Building the Kantorovich potential of four electrons on 7 sites of a honeycomb lattice

A finite lattice model has four electrons, at most one per site. Along two unit vectors at 60°, the sites are A (1,0), B (3,0), C (1,1), D (2,1), E (2,2), F (0,3), G (1,3):

  A   B
   C D
      E
   F G

The softened Coulomb pair energy 200/√(r² + 2) is rounded to w = 115, 89, 82, 67, 60 at squared distances r² = 1, 3, 4, 7, 9. The mean occupations are ρ = A 0.5, B 0.6, C 0.3, D 0.8, E 0.5, F 0.9, G 0.4. A plan is a mixture of configurations (lists of occupied sites) with these means, and V is the least mean repulsion of any plan. No quantum state with these occupations has less.

The pair energies are
   B   C   D   E  F   G
A 82 115  89  67 67  60
B     89 115  89 60  67
C        115  89 89  82
D            115 82  89
E                89 115
F                   115

Given any potential u on the sites, call a configuration's repulsion minus its sum of u its net energy. If c is the lowest of the 35 net energies, averaging gives V ≥ c + Σ u_i ρ_i. Start from the Hartree potential Σ_{j≠i} w_ij ρ_j, rounded: u = A 273, B 285, C 360, D 315, E 332, F 252, G 327. The lowest is BCEG, with c = 531 − 285 − 360 − 332 − 327 = −773, so V ≥ −773 + 1191.1 = 418.1.

If every lowest configuration has at most k electrons in a set S, but ρ(S) > k, raising u on S by δ gains δ(ρ(S) − k), until a fuller configuration ties. Each step scans many sets for an S with a large gain. It lists the configurations that are lowest, then one that ties with them soonest and its present net energy.
1. S = DF has ρ = 1.7 but gets none from BCEG. BCDG has 1 there, at 557 − 285 − 360 − 315 − 327 = −730, so δ = 43. Now u = (273, 285, 360, 358, 332, 295, 327), c = −773, V ≥ 491.2.
2. S = ABDF has ρ = 2.8 but gets at most 2 from BCDG, BCEG. ADFG has 3 there, at 502 − 273 − 358 − 295 − 327 = −751, so δ = 22. Now u = (295, 307, 360, 380, 332, 317, 327), c = −817, V ≥ 508.8.
3. S = BDEFG has ρ = 3.2 but gets 3 from ADFG, BCDG. BDFG has 4 there, at 528 − 307 − 380 − 317 − 327 = −803, so δ = 14. Now u = (295, 321, 360, 394, 346, 331, 341), c = −859, V ≥ 511.6.
4. S = ABCEF has ρ = 2.8 but gets 2 from ADFG, BCDG, BDFG. ADEF has 3 there, at 509 − 295 − 394 − 346 − 331 = −857, so δ = 2. Now u = (297, 323, 362, 394, 348, 333, 341), c = −863, V ≥ 513.2.
5. S = AB has ρ = 1.1 but gets 1 from ADEF, ADFG, BCDG, BDFG. ABDG has 2 there, at 502 − 297 − 323 − 394 − 341 = −853, so δ = 10. Now u = (307, 333, 362, 394, 348, 333, 341), c = −873, V ≥ 514.2.
6. S = ABCEFG has ρ = 3.2 but gets 3 from ABDG, ADEF, ADFG, BCDG, BDFG. BCEF has 4 there, at 505 − 333 − 362 − 348 − 333 = −871, so δ = 2. Now u = (309, 335, 364, 394, 350, 335, 343), c = −879, V ≥ 514.6.
7. S = ABCDF has ρ = 3.1 but gets 3 from ABDG, ADEF, ADFG, BCDG, BCEF, BDFG. ABDF has 4 there, at 495 − 309 − 335 − 394 − 335 = −878, so δ = 1. Now u = (310, 336, 365, 395, 350, 336, 343), c = −882, V ≥ 514.7.

The lowest configurations can now be mixed into ρ, and such a plan attains the bound:
probability | configuration | repulsion | sum of u
0.3 | ADEF | 89 + 67 + 67 + 115 + 82 + 89 = 509 | 1391
0.2 | BCEF | 89 + 89 + 60 + 89 + 89 + 89 = 505 | 1387
0.2 | BDFG | 115 + 60 + 67 + 82 + 89 + 115 = 528 | 1410
0.1 | ABDF | 82 + 89 + 67 + 115 + 60 + 82 = 495 | 1377
0.1 | ADFG | 89 + 67 + 60 + 82 + 89 + 115 = 502 | 1384
0.1 | BCDG | 89 + 115 + 67 + 115 + 82 + 89 = 557 | 1439
Hence V = 0.3·509 + 0.2·505 + 0.2·528 + 0.1·495 + 0.1·502 + 0.1·557 = 514.7, which is 80.84 below the mean field, Σ_{i<j} w_ij ρ_i ρ_j = 595.54. Relative to that 80.84, the gap was 119% initially, 7.3% after step 2, 1.9% after step 4 and 0.12% after step 6.

An error in the potential leaves the bound valid, at this price:
change | a lowest configuration | change in c | change in Σ u_i ρ_i | loss
u_F + 5 | ABDF | −5 | 4.5 | 0.5
u_F − 5 | ABDG | 0 | −4.5 | 4.5
u_D + 5 | ABDF | −5 | 4 | 1
u_D − 5 | BCEF | 0 | −4 | 4
u_B + 5 | ABDF | −5 | 3 | 2
u_B − 5 | ADEF | 0 | −3 | 3
u_A + 5 | ABDF | −5 | 2.5 | 2.5
u_A − 5 | BCDF | 0 | −2.5 | 2.5